A strict-correlation bound on the ground state of five electrons hopping on 9 sites of a triangular lattice

A finite lattice model has five spin-polarized electrons, at most one per site. Along two unit vectors at 60°, the sites are A (2,0), B (2,1), C (3,1), D (0,2), E (1,2), F (2,2), G (3,2), H (0,3), J (1,3):

    A
     B C
  D E F G
   H J

The softened Coulomb pair energy 500/√(r² + 4) is rounded to w = 224, 189, 177, 151, 139 at squared distances r² = 1, 3, 4, 7, 9. With n_i counting the particles on site i, the Hamiltonian is Ĥ = T + W, where W is the total repulsion and T hops with amplitude −t = −30 along the bonds AB, BC, BE, BF, CF, CG, DE, DH, EF, EH, EJ, FG, FJ, HJ. E₀ is its lowest eigenvalue.

Bounds are rounded outwards (lower ones down, upper ones up). Gaps come from the printed numbers.

The pair energies are
    B   C   D   E   F   G   H   J
A 224 189 177 189 177 151 151 151
B     224 189 224 224 189 177 189
C         151 189 224 224 151 177
D             224 177 139 224 189
E                 224 177 224 224
F                     224 189 224
G                         151 189
H                             224

Upper bounds. Without hopping, the best configuration (list of occupied sites) is ACDGH, with repulsion 189 + 177 + 151 + 151 + 151 + 224 + 151 + 139 + 224 + 151 = 1708, so E₀ ≤ 1708. A trial vector from diagonalizing 126 states gives E₀ ≤ 1620.80, with ⟨n⟩ = A 0.97, B 0.24, C 0.59, D 0.91, E 0.12, F 0.20, G 0.98, H 0.55, J 0.45 (rounding makes them total 5.01). Gaps are relative to the 87.20 that hopping gains.

Lower bounds. For any potential u, Ĥ = (T + Σ u_i n_i) + (W − Σ u_i n_i). The first part describes free fermions, and is at least the sum of its lowest filled levels, which are rounded down here. The second is classical, and is at least its minimum over the 126 configurations.
1. Take u = 0. The filled levels sum to −107.62 − 59.67 − 23.89 − 5.68 + 12.60 = −184.26. The classical minimum is 1708, at ACDGH. So E₀ ≥ 1523.74 (gap 111%).
2. Take the mean field of the trial occupations, Σ_{j≠i} w_ij ⟨n_j⟩, rounded and shifted: u = (0, 278, 141, 30, 312, 287, 2, 112, 165). The filled levels sum to −9.34 − 3.13 + 13.74 + 101.87 + 135.00 = 238.14. The classical minimum is 2050 − 1130 = 920, at BCEFH. So E₀ ≥ 1158.14 (gap 531%).
3. Maximize over u, which is Kohn–Sham theory with the strictly correlated functional, and round: u = (0, 111, 61, 45, 133, 113, 14, 48, 77). The filled levels sum to −28.96 − 6.66 − 5.34 + 49.89 + 61.47 = 70.40. The classical minimum is 1787 − 247 = 1540, at ABDGJ (tied with ACDFJ, ACDGH, ACDGJ, ACEGH, ADFGH and BCDGH). So E₀ ≥ 1610.40 (gap 12%).

Before u is rounded, mixtures of the free ground states and of the classical minima share one density, A 0.96, B 0.27, C 0.57, D 0.84, E 0.16, F 0.24, G 0.96, H 0.51, J 0.49 (uncertified). The determinant of the filled levels is itself a trial state, with energy at most 1624.1. The gap of 10.40 has two sources: the trial vector lies 2.35 above step 3's sum of levels and 8.05 above its classical minimum. Eight of the vector's likeliest configurations are
configuration | repulsion W | Σu | W − Σu above its minimum | probability
ACDGH | 1708 | 168 | 0 | 0.241
ACDGJ | 1737 | 197 | 0 | 0.200
ADFGH | 1760 | 220 | 0 | 0.093
ABDGH | 1772 | 218 | 14 | 0.081
ABDGJ | 1787 | 247 | 0 | 0.073
ADFGJ | 1798 | 249 | 9 | 0.051
ACDEG | 1810 | 253 | 17 | 0.043
ACGHJ | 1758 | 200 | 18 | 0.032

Changing the hopping, with u optimized anew and each gap relative to that hopping's gain:
t | E₀ ≥, with u = 0 | E₀ ≥, best u | E₀ ≤ | gap
5 | 1677.2 | 1704.990 | 1705.200 | 7.5%
15 | 1615.8 | 1679.60 | 1682.98 | 14%
30 | 1523.7 | 1610.40 | 1620.80 | 12%
50 | 1400.9 | 1500.80 | 1516.60 | 8.3%
100 | 1093.8 | 1207.52 | 1228.39 | 4.4%
300 | −134.4 | −7.05 | 16.89 | 1.4%